What does it cost to align the spins of Tb⁴⁸⁺?

Tb⁴⁸⁺ (chlorine-like terbium) has 17 electrons and a fixed nucleus, with H = Σᵢ(−½∇ᵢ² − 65/rᵢ) + W (continuum, nonrelativistic, atomic units), where W sums 1/rᵢⱼ over 136 pairs. Bound the lowest energy E(S) at total spin S = 1/2, 3/2, 5/2, 7/2, 9/2, 11/2, 13/2, 15/2 and 17/2, and compare it with the ground state's, E₀.

Bounds, including those on the percentage cost of full polarization, are rounded outwards (lower ones down, upper ones up). Gaps and percentages come from the printed numbers.

The Hartree–Fock determinant [Ne] 3s² 3p⁵ ²P° gives E₀ ≤ −9064. A multiplet of spin S or more has a component with 17/2 + S electrons up and 17/2 − S down, which fill levels separately. Without W, shell n holds n² of each at −2112.5/n²:

S | up, by shell | down, by shell | Σ 1/(2n²) | E(S) ≥
1/2 | 1 + 4 + 4 | 1 + 4 + 3 | 43/18 | −10094
3/2 | 1 + 4 + 5 | 1 + 4 + 2 | 43/18 | −10094
5/2 | 1 + 4 + 6 | 1 + 4 + 1 | 43/18 | −10094
7/2 | 1 + 4 + 7 | 1 + 4 | 43/18 | −10094
9/2 | 1 + 4 + 8 | 1 + 3 | 167/72 | −9800
11/2 | 1 + 4 + 9 | 1 + 2 | 9/4 | −9507
13/2 | 1 + 4 + 9 + 1 | 1 + 1 | 69/32 | −9111
15/2 | 1 + 4 + 9 + 2 | 1 | 33/16 | −8715
17/2 | 1 + 4 + 9 + 3 | 0 | 51/32 | −6734

This already excludes S ≥ 15/2 for the ground state. Smearing the 17 electrons to Gaussians of width s lowers their repulsion, and their difference from a screening charge (charges q shaped like exp(−r²/a²)) has a positive Coulomb energy. Dropping that square gives Onsager's inequality W ≥ Σᵢu(rᵢ) − D, with u(r) = maxₛ[Σq erf(r/√(a² + s²))/r − 1/(√(2π)s)] and D = ΣΣqq′/√(π(a² + a′²)). That leaves independent electrons, whose lowest levels we add up. In −½∇² − 65/r + u with no condition on the spin, (q, a) = (1.8, 0.023), (6.7, 0.068), (8.4, 0.2) gives D ≤ 1035.25 and, per electron, the lower bounds 1s² −1927.33, 2s² −406.70, 2p⁶ −395.64, 3s² −161.42, 3p⁵ −157.07, so E₀ ≥ −8150.09 − 1035.25 ≥ −9186.

Refitting the screening for each S, and taking a determinant of that spin, brackets each excitation energy:

S | determinant | E(S) ≤ | E(S) ≥ | E(S) − E₀
1/2 | [Ne] 3s² 3p⁵ | −9064 | −9186 | 0 to 122
3/2 | [Ne] 3s² 3p⁴ 3d | −9057 | −9179 | 0 to 129
5/2 | [Ne] 3s² 3p³ 3d² | −9051 | −9171 | 0 to 135
7/2 | [Ne] 3s 3p³ 3d³ | −9041 | −9160 | 0 to 145
9/2 | 1s² 2s² 2p⁵ 3s 3p³ 3d⁴ | −8801 | −8913 | 151 to 385
11/2 | 1s² 2s² 2p⁴ 3s 3p³ 3d⁵ | −8560 | −8664 | 400 to 626
13/2 | 1s² 2s² 2p³ 3s 3p³ 3d⁵ 4s | −8251 | −8345 | 719 to 935
15/2 | 1s² 2s 2p³ 3s 3p³ 3d⁵ 4s 4p | −7927 | −8010 | 1054 to 1259
17/2 | 1s 2s 2p³ 3s 3p³ 3d⁵ 4s 4p² | −6064 | −6123 | 2941 to 3122

Here are the certificates for four of these rows. For S = 7/2, (q, a) = (1.9, 0.024), (6.9, 0.072), (8.1, 0.19) and D ≤ 1057.55 (the unrounded sum of self-energies near 60.0, 264, 138 and cross terms near 195, 90.7, 310). For S = 9/2, (q, a) = (1.9, 0.024), (6.2, 0.073), (8.8, 0.19) and D ≤ 1006.65 (the unrounded sum of self-energies near 60.0, 210, 163 and cross terms near 173, 98.5, 302). For S = 13/2, (q, a) = (1.6, 0.023), (3.1, 0.059), (7.1, 0.14), (5.1, 0.26) and D ≤ 875.70 (the unrounded sum of self-energies near 44.4, 65.0, 144, 39.9 and cross terms near 88.4, 90.3, 35.3, 163, 66.9, 138). For S = 17/2, (q, a) = (1.3, 0.033), (3.7, 0.081), (8.4, 0.18), (3.6, 0.4) and D ≤ 692.01 (the unrounded sum of self-energies near 20.4, 67.4, 156, 12.9 and cross terms near 62.1, 67.3, 13.2, 178, 36.8, 77.8). Lower bounds on the filled levels:

subshell | S = 7/2 | S = 9/2 | S = 13/2 | S = 17/2
1s | 1↑ 1↓ −1926.70 | 1↑ 1↓ −1933.84 | 1↑ 1↓ −1951.56 | 1↑ −1986.99
2s | 1↑ 1↓ −404.86 | 1↑ 1↓ −408.16 | 1↑ 1↓ −417.47 | 1↑ −431.57
2p | 3↑ 3↓ −393.83 | 3↑ 2↓ −397.84 | 3↑ −408.73 | 3↑ −425.48
3s | 1↑ −160.62 | 1↑ −161.48 | 1↑ −164.62 | 1↑ −169.77
3p | 3↑ −156.20 | 3↑ −157.20 | 3↑ −160.75 | 3↑ −166.59
3d | 3↑ −148.76 | 4↑ −149.91 | 5↑ −154.07 | 5↑ −160.45
4s | empty | empty | 1↑ −86.97 | 1↑ −88.89
4p | empty | empty | empty | 2↑ −87.34

So E(7/2) ≥ −8101.60 − 1057.55 ≥ −9160, E(9/2) ≥ −7905.92 − 1006.65 ≥ −8913, E(13/2) ≥ −7468.44 − 875.70 ≥ −8345 and E(17/2) ≥ −5430.36 − 692.01 ≥ −6123. As −8913 > −9064, every ground state of Tb⁴⁸⁺ has S ≤ 7/2. S = 7/2 is not excluded: its determinant is 23 above the best one, but its gap is 119. Between neighbouring rows the bounds prove E(7/2) < E(9/2), E(9/2) < E(11/2), E(11/2) < E(13/2), E(13/2) < E(15/2) and E(15/2) < E(17/2).

Each gap, split by evaluating the steps in the determinant, against its exchange energy X (uncertified):

S | gap | smearing loss | dropped square | the rest | X | gap/X
1/2 | 122 | 55 | 65 | 2 | 136 | 0.90
3/2 | 122 | 55 | 65 | 2 | 136 | 0.90
5/2 | 120 | 54 | 64 | 2 | 138 | 0.87
7/2 | 119 | 53 | 64 | 2 | 141 | 0.84
9/2 | 112 | 50 | 60 | 2 | 137 | 0.82
11/2 | 104 | 46 | 56 | 2 | 135 | 0.77
13/2 | 94 | 41 | 51 | 2 | 129 | 0.73
15/2 | 83 | 36 | 45 | 2 | 127 | 0.65
17/2 | 59 | 22 | 36 | 1 | 111 | 0.53

From S = 1/2 to 17/2 the antiparallel pairs, which no Fermi hole keeps apart, go from 72 to 0, and the smearing loss from 40% to 20% of X. Full polarization costs between 32.4% and 34.0% of the total binding energy.